Moment hierarchy for the spin-1/2 Heisenberg model on the hyperkagome lattice

Spins 1/2 sit on the infinite hyperkagome lattice (corner-sharing triangles in three dimensions). Its 3D cell has six sites (A1 to A6), and A4(0,1,0) is A4 shifted by (0,1,0) cells. Each cell's twelve bonds are equivalent, with J = 1: A1–A2, A1–A3, A1–A4, A1–A5, A2–A4(0,1,0), A2–A5, A2–A6(1,1,0), A3–A4, A3–A5(0,0,1), A3–A6, A4–A6(1,0,0), A5–A6(0,0,−1).
H = Σ J Sᵢ·Sⱼ counts each bond once, with ħ = 1. Bound the ground-state energy per site, e.

Bounds and proved ranges are rounded outwards (lower ends down, upper ends up), and a tiny safety margin can shift even round values. Gaps and percentages come from the printed numbers.

Let c be the mean of ⟨S·S⟩ over the bonds. Then e = 2c. Adding angular momenta shows 3c ≥ −3/4 on a triangle (A1, A2, A5). Multiplying by 2/3 gives e ≥ −0.5000.

Any state bounds e from above. These repeat a unit along the given cell vectors, perhaps with commuting or disjoint gates on top, so that interval arithmetic can evaluate them on the infinite lattice.
optimized unit | repeated by | e ≤
six unentangled spins | (1,0,0) (0,1,0) (0,0,1) | −0.25 + 10⁻⁶
six spins with 12 commuting gates exp(−iθSᶻSᶻ), one a bond, in local axes | (1,0,0) (0,1,0) (0,0,1) | −0.3769
one 12-site cluster | (1,1,0) (1,0,1) (0,1,1) | −0.3795
one 12-site cluster joined by three 4-site gates | (1,1,0) (1,0,1) (0,1,1) | −0.4143

The matrix ⟨P†Q⟩ over any list of operators is positive semidefinite in every state. A ground state averaged over symmetries keeps its energy, so entries can be equated under translations and 24 point operations, and many vanish or coincide by spin symmetries and time reversal. Optimizing over the remaining entries, or moments, is a semidefinite program, whose dual certificate is verified in interval arithmetic. The list is centred on A1, with 1 included, and reach is the sum of an operator's sites' distances from the centre, in bonds. For example, with A1, A2, A3 as sites 0 to 2, the matrix's real part, summed over components, includes
P \ Q | S₀ | S₁ | S₂ | iS₀×S₁ | iS₀×S₂
S₀ | 3/4 | c | c | −c | −c
S₁ | c | 3/4 | ⟨S₁·S₂⟩ | c | 0
S₂ | c | ⟨S₁·S₂⟩ | 3/4 | 0 | c
iS₀×S₁ | −c | c | 0 | 3/8 − (1/2)c | (1/2)⟨S₁·S₂⟩
iS₀×S₂ | −c | 0 | c | (1/2)⟨S₁·S₂⟩ | 3/8 − (1/2)c

rung | operators added (how many) | moments | e ≥ | relative gap to −0.4143 | seconds
1 | Sᵢ to reach 1 (5) | 3 | −0.7501 | 81% | <0.1
2 | Sᵢ to reach 5 (115) | 128 | −0.7501 | 81% | <0.1
3 | Sᵢ·Sⱼ on bonds to reach 6 (42) | 203 | −0.5001 | 21% | 0.1
4 | Sᵢ×Sⱼ on bonds to reach 7 (74) | 497 | −0.5001 | 21% | 0.5
5 | rank-2 SᵢSⱼ on bonds to reach 6 (42) | 497 | −0.5001 | 21% | 0.4
6 | products of spins two steps apart to reach 3 (60) | 907 | −0.4901 | 18% | 1
7 | three-spin products to reach 3 (56) | 1369 | −0.4678 | 13% | 3
8 | Sᵢ·Sⱼ on bonds to reach 11 (268); rank-2 SᵢSⱼ on bonds to reach 7 (74); products of spins two steps apart to reach 7 (348); three-spin products to reach 7 (232) | 6940 | −0.4620 | 12% | 150
Rank 2 is the symmetric traceless part of the tensor product, and pairs two steps apart get all three products. Three-spin products live on connected triples, as Sᵢ(Sⱼ·Sₖ) and Sᵢ·(Sⱼ×Sₖ). The levels of a triangle require 3c ≥ −0.75, but rungs 1 and 2 have −1.125 and −1.125. Rung 3 has −0.750.

Starting from rung 7's −0.4678, each group of operators is either dropped or extended by one shell, and the extensions' gains were used to choose rung 8:
operators | e ≥ if dropped | next reach (how many) | moments | e ≥ if extended
Sᵢ | −0.4710 | 6 (185) | 1759 | −0.4678
Sᵢ·Sⱼ on bonds | −0.4681 | 7 (74) | 1505 | −0.4674
Sᵢ×Sⱼ on bonds | −0.4724 | 8 (90) | 1493 | −0.4678
rank-2 SᵢSⱼ on bonds | −0.4678 | 7 (74) | 1505 | −0.4678
products of spins two steps apart | −0.4723 | 4 (108) | 1685 | −0.4670
three-spin products | −0.4901 | 4 (88) | 1689 | −0.4667
Dropping three-spin products costs most, 0.0223 or 42% of that rung's gap. Of the extensions that were run, that of three-spin products gains most, 0.0011 or 2.1% of that rung's gap. Adding Sᵢ·Sⱼ on bonds gained 0.25 at first, but only 0.0003 of that is lost by dropping them now.

Rung 8 raises the −0.5000 worked out above to −0.4620, with a separate certificate that isn't printed. So −0.4620 ≤ e ≤ −0.4143, which is 0.1643 to 0.2120 below the unentangled state's −0.25. Diagonalizing 18 sites with periods (1,1,−1) (1,0,1) (0,1,1) gives an uncertified −0.4475. Minimizing and maximizing a mean under rung 7 and e ≤ −0.4143 bounds it too.
symmetry-averaged mean | rung 8, uncertified | proved range
S·S on A1–A6 (2 steps) | 0.032 | −0.141 to 0.231
S·S on A1–A2(0,−1,0) (2 steps) | 0.032 | −0.155 to 0.206
S·S on A1–A2(0,0,1) (3 steps) | 0.009 | −0.219 to 0.244
S·S on A1–A2(−1,−1,0) (3 steps) | −0.021 | ≥ −0.371
S·S on A1–A1(1,0,0) (4 steps) | −0.042 | ≥ −0.401

At other values of the spin S, rung 7 and a state with commuting gates, its repeating unit and angles chosen afresh for each row, give these bounds, beside the rung's uncertified means, all divided by S²:
S | e/S² ≥ | e/S² ≤ | relative gap | c | S·S on A1–A6
1 | −1.5009 | −1.2568 | 19% | −0.75 | 0.24
2 | −1.2463 | −1.1288 | 10% | −0.62 | 0.25
The rows for S = 3/2, 5/2 and 3 are left out, as the solver stopped short there.